Classical spins with off-diagonal terms on the honeycomb lattice, with J₁ and Γ₁

The infinite honeycomb lattice consists of the integer points (x, y) with x − y not divisible by 3, with metric R² = x² + xy + y². Each site has a classical unit vector S in three dimensions, and each pair of class 1 has the energy J₁ S·S′ − Γ₁ n_αn_β(S_αS′_β + S_βS′_α). For the separation (x, y) from S to S′, n is the shortest integer vector along (x + y, −x, −y), and α, β are the axes on which n is not zero.

class | R² | example | pairs per site
1 | 1 | (1,0) to (0,1) | 3/2

Bound the ground-state energy per site, E₀, for (J₁, Γ₁) = (−3, −1), (1, −2), (1, −6) and (1, 4).

Decimal bounds are rounded outwards (lower ones down, upper ones up). Gaps come from the printed bounds.

The Luttinger–Tisza method relaxes |S| = 1 on every site to ⟨|S|²⟩ = 1 on average. The energy is then a quadratic form in Fourier modes, so E₀ ≥ min λ(k), where λ is the lowest eigenvalue of Λ = ½ Σ M e^(ik·r), summed over the separations r from one sublattice to another, with M the matrix of a bond S·MS′. Here k·r = ux + vy, and the sublattices are those of (0,1) and (1,0). The nonzero upper entries are
Λ(1x,2x) = Λ(1y,2y) = Λ(1z,2z) = (1/2)J₁(e^(i(u−v)) + e^(iv) + e^(−iu))
Λ(1x,2y) = Λ(1y,2x) = (1/2)Γ₁ e^(−iu)
Λ(1x,2z) = Λ(1z,2x) = (1/2)Γ₁ e^(iv)
Λ(1y,2z) = Λ(1z,2y) = (1/2)Γ₁ e^(i(u−v))

Symmetric points of the zone, with some exact eigenvalues, are:
k₁ = (0°, 0°): (−3J₁ − 2Γ₁)/2, (Γ₁ − 3J₁)/2 (×2), (3J₁ − Γ₁)/2 (×2), (3J₁ + 2Γ₁)/2
k₂ = (120°, 0°): −Γ₁, −Γ₁/2 (×2), Γ₁/2 (×2), Γ₁
k₃ = (120°, 60°): (−J₁ − Γ₁)/2 (×2), (J₁ − 2Γ₁)/2, (2Γ₁ − J₁)/2, (J₁ + Γ₁)/2 (×2)

For (−3, −1), the largest singular value of M is 4 in class 1, so term by term E₀ ≥ −(3/2)·4 = −6.
In floating point, λ = −11/2, −1, −2 at the symmetric points. The least found is −11/2, at k₁. A grid of N steps along each reciprocal period misses at most B(2π/N)²/8, where B sums bounds on Λ's second derivatives in those phases. With B = 23/9, the grids N = 8, 64, 8192 (refined only where needed, in interval arithmetic) each have the least λ = −11/2, and so prove E₀ ≥ −5.70, −5.5031, −5.5001, in 0.4 s.
Parallel spins along (−1,−1,−1) have energies per site, coupling by coupling, of (−9/2, −1) and E = −11/2. So −5.5001 ≤ E₀ ≤ −11/2. Relative to the size of the upper bound, the gaps were 9.1% (terms) and 0.0018% (Luttinger–Tisza, all from the grid and rounding).

For (1, −2), the largest singular value of M is 3 in class 1, so term by term E₀ ≥ −(3/2)·3 = −9/2.
Here λ = −5/2, −2, −5/2 at the symmetric points. The least found is −2.5322, at k = (60°, 30°). With B = 16/9, the grids N = 8, 64, 8192 each have the least λ = −2.5322, and so prove E₀ ≥ −2.67, −2.5344, −2.5323, in 0.3 s.
Coplanar spins, optimized in the 8-site cell with periods (1,1), (6,−6) (directions not listed), have energies (−0.8942, −1.6380) and E ≤ −2.5322. So −2.5323 ≤ E₀ ≤ −2.5322. The gaps were 78% (terms) and 0.0039% (Luttinger–Tisza, all from the grid and rounding).

For (1, −6), the largest singular value of M is 7 in class 1, so term by term E₀ ≥ −(3/2)·7 = −21/2.
Here λ = −9/2, −6, −13/2 at the symmetric points. The least found is −13/2, at k₃. With B = 4, the grids N = 8, 64, 8192 each have the least λ = −13/2, and so prove E₀ ≥ −6.81, −6.5049, −6.5001, in 0.1 s.
Collinear spins with periods (1,1), (3,−3), pointing along [1,−1,−1] at (1,0), (0,1); [−1,1,1] at (2,0), (0,2), have energies (−1/2, −6) and E = −13/2. So −6.5001 ≤ E₀ ≤ −13/2. The gaps were 62% (terms) and 0.0015% (Luttinger–Tisza, all from the grid and rounding).

For (1, 4), the largest singular value of M is 5 in class 1, so term by term E₀ ≥ −(3/2)·5 = −15/2.
Here λ = −11/2, −4, −7/2 at the symmetric points. The least found is −11/2, at k₁. With B = 26/9, the grids N = 8, 64, 8192 each have the least λ = −11/2, and so prove E₀ ≥ −5.73, −5.5035, −5.5001.
Collinear spins with periods (1,1), (−1,2), pointing along [−1,−1,−1] at (1,0); [1,1,1] at (0,1), have energies (−3/2, −4) and E = −11/2. So −5.5001 ≤ E₀ ≤ −11/2. The gaps were 36% (terms) and 0.0018% (Luttinger–Tisza, all from the grid and rounding).